Classical spins with compass and Dzyaloshinskii–Moriya terms on the square lattice, with J₁, K₁, D₁ and J₃

The infinite square lattice consists of the integer points (x, y), with metric R² = x² + y². Each site has a classical unit vector S in three dimensions, and each pair of class 1 has the energy J₁ S·S′ + K₁(n·S)(n·S′) + D₁ n·(S×S′) and each pair of class 3 has the energy J₃ S·S′. For the separation (x, y) from S to S′, n is the shortest integer vector along (x, y, 0).

class | R² | example | pairs per site
1 | 1 | (0,0) to (1,0) | 2
3 | 4 | (0,0) to (2,0) | 2

Bound the ground-state energy per site, E₀, for (J₁, K₁, D₁, J₃) = (6, −5, −1, 1), (2, 1, 6, −1), (−3, 4, −4, −2) and (2, 6, −2, 1).

Decimal bounds are rounded outwards (lower ones down, upper ones up). Gaps come from the printed bounds.

The Luttinger–Tisza method relaxes |S| = 1 on every site to ⟨|S|²⟩ = 1 on average. The energy is then a quadratic form in Fourier modes, so E₀ ≥ min λ(k), where λ is the lowest eigenvalue of Λ = ½ Σ M e^(ik·r), summed over the separations r, with M the matrix of a bond S·MS′. Here k·r = ux + vy. The nonzero upper entries are
Λ(x,x) = J₁(cos u + cos v) + K₁ cos u + J₃(cos 2u + cos 2v)
Λ(x,z) = −D₁ i sin v
Λ(y,y) = J₁(cos u + cos v) + K₁ cos v + J₃(cos 2u + cos 2v)
Λ(y,z) = D₁ i sin u
Λ(z,z) = J₁(cos u + cos v) + J₃(cos 2u + cos 2v)

Symmetric points of the zone, with some exact eigenvalues, are:
k₁ = (0°, 0°): 2J₁ + 2J₃, 2J₁ + K₁ + 2J₃ (×2)
k₂ = (180°, 0°): 2J₃ − K₁, 2J₃, K₁ + 2J₃
k₃ = (180°, 180°): 2J₃ − 2J₁ − K₁ (×2), 2J₃ − 2J₁

For (6, −5, −1, 1), the largest singular value of M is √37 in class 1 and 1 in class 3, so term by term E₀ ≥ −2·√37 − 2·1 ≥ −14.17.
In floating point, λ = 9, −3, −10 at the symmetric points. The least found is −10, at k₃. A grid of N steps along each reciprocal period misses at most B(2π/N)²/8, where B sums bounds on Λ's second derivatives in those phases. With B = 22, the grids N = 8, 64, 8192 (refined only where needed, in interval arithmetic) each have the least λ = −10, and so prove E₀ ≥ −11.7, −10.027, −10.0001.
Collinear spins with periods (1,1), (1,−1), pointing along [0,0,−1] at (0,0); [0,0,1] at (1,0), have energies per site, coupling by coupling, of (−12, 0, 0, 2) and E = −10. So −10.0001 ≤ E₀ ≤ −10. Relative to the size of the upper bound, the gaps were 42% (terms) and 0.0010% (Luttinger–Tisza, all from the grid and rounding).

For (2, 1, 6, −1), the largest singular value of M is √40 in class 1 and 1 in class 3, so term by term E₀ ≥ −2·√40 − 2·1 ≥ −14.65.
Here λ = 2, −3, −7 at the symmetric points. The least found is −9.2688, at k = (142°, 142°). With B = 24, the grids N = 8, 64, 8192 have the least λ = −9.1924, −9.2656, −9.26879, and so prove E₀ ≥ −11.1, −9.295, −9.2688, in 0.1 s.
Coplanar spins, optimized in the 33-site cell with periods (1,1), (−16,17) (directions not listed), have energies (−3.1410, −0.4129, −5.2399, −0.4703) and E ≤ −9.2641. So −9.2688 ≤ E₀ ≤ −9.2641. The gaps were 58% (terms) and 0.051% (Luttinger–Tisza).

For (−3, 4, −4, −2), the largest singular value of M is 5 in class 1 and 2 in class 3, so term by term E₀ ≥ −2·5 − 2·2 = −14.
Here λ = −10, −8, −2 at the symmetric points. The least found is −10, at k₁. With B = 30, the grids N = 8, 64, 8192 each have the least λ = −10, and so prove E₀ ≥ −12.4, −10.037, −10.0001.
Parallel spins along (0,0,−1) have energies (−6, 0, 0, −4) and E = −10. So −10.0001 ≤ E₀ ≤ −10. The gaps were 40% (terms) and 0.0010% (Luttinger–Tisza, all from the grid and rounding).

For (2, 6, −2, 1), the largest singular value of M is 8 in class 1 and 1 in class 3, so term by term E₀ ≥ −2·8 − 2·1 = −18.
Here λ = 6, −4, −8 at the symmetric points. The least found is −8.9960, at k = (180°, 112.9°). With B = 24, the grids N = 8, 64, 8192 have the least λ = −8.7308, −8.9959, −8.99597, and so prove E₀ ≥ −10.6, −9.025, −8.9960. The eigenvector there is elliptical, with axis ratio 0.28.
Noncoplanar spins, optimized in the 36-site cell with periods (6,0), (0,6) (directions not listed), have energies (−2.84016, −5.42898, −0.92830, 0.54736) and E ≤ −8.6500. So −8.9960 ≤ E₀ ≤ −8.6500. The gaps were 108% (terms) and 4.0% (Luttinger–Tisza).